Matching powers in a factorization for a particle on the 3-sphere

(a) A particle on the unit 3-sphere has H = −∇² + V with V = −(13/4) cos²θ − (3/2) cos³θ − (9/4) cos⁴θ (ħ²/2m = 1), where θ is the angle from a pole. E₀ is its lowest energy. Choose the factorization so as to cancel as much of V as possible. Does it give E₀ exactly?
(b) As in (a), with V = −(21/4) cos²θ − (9/2) cos³θ − (9/4) cos⁴θ.

Bounds are rounded outwards (lower ones down, upper ones up). Gaps and percentages come from the rounded numbers as printed.

(a) The ground state has no node, so work among functions of θ alone. Here ∇²ψ = ψ″ + 2ψ′ cot θ, with weight sin²θ. With c = cos θ ∈ [−1, 1], V = −9c⁴/4 − 3c³/2 − 13c²/4.

For real W(θ), integrating ‖ψ′ + Wψ‖² by parts gives H = A†A + U, with A = d/dθ + W and U = V + div W − W², where div W = W′ + 2W cot θ. As A†A ≥ 0, E₀ ≥ inf U, and a number lies under U if the difference can be written with no negative term. Take W = (ac + b) sin θ, and cancel the coefficients in U of
  c⁴: a² − 9/4 = 0, take a = 3/2
  c³: 2ab − 3/2 = 3b − 3/2 = 0, so b = 1/2

With W = (3c/2 + 1/2) sin θ,
  div W = 6c² + 3c/2 − 3/2 and W² = −9c⁴/4 − 3c³/2 + 2c² + 3c/2 + 1/4
  U = 3c²/4 − 7/4
  U + 7/4 = 3c²/4 ≥ 0
so E₀ ≥ −7/4 = −1.75, though not with equality, as U isn't constant.

It pays to cancel less. For W = (11c/8 + 7/16) sin θ,
  div W = 11c²/2 + 21c/16 − 11/8 and W² = −121c⁴/64 − 77c³/64 + 435c²/256 + 77c/64 + 49/256
  U = −23c⁴/64 − 19c³/64 + 141c²/256 + 7c/64 − 401/256
  U + 19/12 = (c + 1/10)²[(1 − c)(23c/64 + 187/320) + 3/200] + (41/3750 − 33c/4000) ≥ 0
so E₀ ≥ −19/12 > −1.584.

Upper bound. The mean energy of any trial state is at least E₀. Take ψ = 1 + c, so that ψ′ = −sin θ. Averaging over the normalized measure, ⟨cⁿ⁺²⟩/⟨cⁿ⟩ = (n + 1)/(n + 4) and odd moments vanish, so ⟨c²⟩ = 1/4, ⟨c⁴⟩ = 1/8 and ⟨c⁶⟩ = 5/64. Then
  norm = ⟨c² + 2c + 1⟩ = 1/4 + 1 = 5/4
  kinetic = ⟨−c² + 1⟩ = −1/4 + 1 = 3/4
  potential = ⟨−9c⁶/4 − 6c⁵ − 17c⁴/2 − 8c³ − 13c²/4⟩ = −45/256 − 17/16 − 13/16 = −525/256
and E₀ ≤ (3/4 − 525/256)/(5/4) = −333/320 < −1.040.

A more flexible state does better. Take ψ = 1 + c/2 + c², so that ψ′ = (−2c − 1/2) sin θ. With ⟨c⁸⟩ = 7/128 as well,
  norm = ⟨c⁴ + c³ + 9c²/4 + c + 1⟩ = 1/8 + 9/16 + 1 = 27/16
  kinetic = ⟨−4c⁴ − 2c³ + 15c²/4 + 2c + 1/4⟩ = −1/2 + 15/16 + 1/4 = 11/16
  potential = ⟨−9c⁸/4 − 15c⁷/4 − 157c⁶/16 − 71c⁵/8 − 177c⁴/16 − 19c³/4 − 13c²/4⟩ = −63/512 − 785/1024 − 177/128 − 13/16 = −3159/1024
and E₀ ≤ (11/16 − 3159/1024)/(27/16) = −2455/1728 < −1.420.

So −1.584 ≤ E₀ ≤ −1.420, a gap of 3.0% of the zero-point energy (5.54). Numerically (uncertified) E₀ ≈ −1.4597. On the same scale the lower bounds −1.750 and −1.584 miss it by 5.2% and 2.2%, and the upper bounds −1.040 and −1.420 by 7.6% and 0.72%.

(b) With c = cos θ ∈ [−1, 1], V = −9c⁴/4 − 9c³/2 − 21c²/4.

Take W = (ac + b) sin θ, and cancel the coefficients in U of
  c⁴: a² − 9/4 = 0, take a = 3/2
  c³: 2ab − 9/2 = 3b − 9/2 = 0, so b = 3/2

With W = (3c/2 + 3/2) sin θ,
  div W = 6c² + 9c/2 − 3/2 and W² = −9c⁴/4 − 9c³/2 + 9c/2 + 9/4
  U = 3c²/4 − 15/4
  U + 15/4 = 3c²/4 ≥ 0
so E₀ ≥ −15/4 = −3.75, though not with equality, as U isn't constant.

It pays to cancel less. For W = (39c/25 + 33/25) sin θ,
  div W = 156c²/25 + 99c/25 − 39/25 and W² = −1521c⁴/625 − 2574c³/625 + 432c²/625 + 2574c/625 + 1089/625
  U = 459c⁴/2500 − 477c³/1250 + 747c²/2500 − 99c/625 − 2064/625
  U + 27/8 = (459/2500)c²(c − 53/51)² + (54/625)(c − 11/12)² + 6c²/425 ≥ 0
so E₀ ≥ −27/8 = −3.375.

Upper bound. Take ψ = 1 + c, so that ψ′ = −sin θ. Averaging over the normalized measure, ⟨cⁿ⁺²⟩/⟨cⁿ⟩ = (n + 1)/(n + 4) and odd moments vanish, so ⟨c²⟩ = 1/4, ⟨c⁴⟩ = 1/8 and ⟨c⁶⟩ = 5/64. Then
  norm = ⟨c² + 2c + 1⟩ = 1/4 + 1 = 5/4
  kinetic = ⟨−c² + 1⟩ = −1/4 + 1 = 3/4
  potential = ⟨−9c⁶/4 − 9c⁵ − 33c⁴/2 − 15c³ − 21c²/4⟩ = −45/256 − 33/16 − 21/16 = −909/256
and E₀ ≤ (3/4 − 909/256)/(5/4) = −717/320 < −2.240.

A more flexible state does better. Take ψ = 1 + 2c + 2c², so that ψ′ = (−4c − 2) sin θ. With ⟨c⁸⟩ = 7/128 as well,
  norm = ⟨4c⁴ + 8c³ + 8c² + 4c + 1⟩ = 1/2 + 2 + 1 = 7/2
  kinetic = ⟨−16c⁴ − 16c³ + 12c² + 16c + 4⟩ = −2 + 3 + 4 = 5
  potential = ⟨−9c⁸ − 36c⁷ − 75c⁶ − 87c⁵ − 249c⁴/4 − 51c³/2 − 21c²/4⟩ = −63/128 − 375/64 − 249/32 − 21/16 = −1977/128
and E₀ ≤ (5 − 1977/128)/(7/2) = −191/64 < −2.984.

So −3.375 ≤ E₀ ≤ −2.984, a gap of 4.5% of the zero-point energy (8.66). Numerically (uncertified) E₀ ≈ −3.3411. On the same scale the lower bounds −3.750 and −3.375 miss it by 4.7% and 0.39%, and the upper bounds −2.240 and −2.984 by 13% and 4.1%.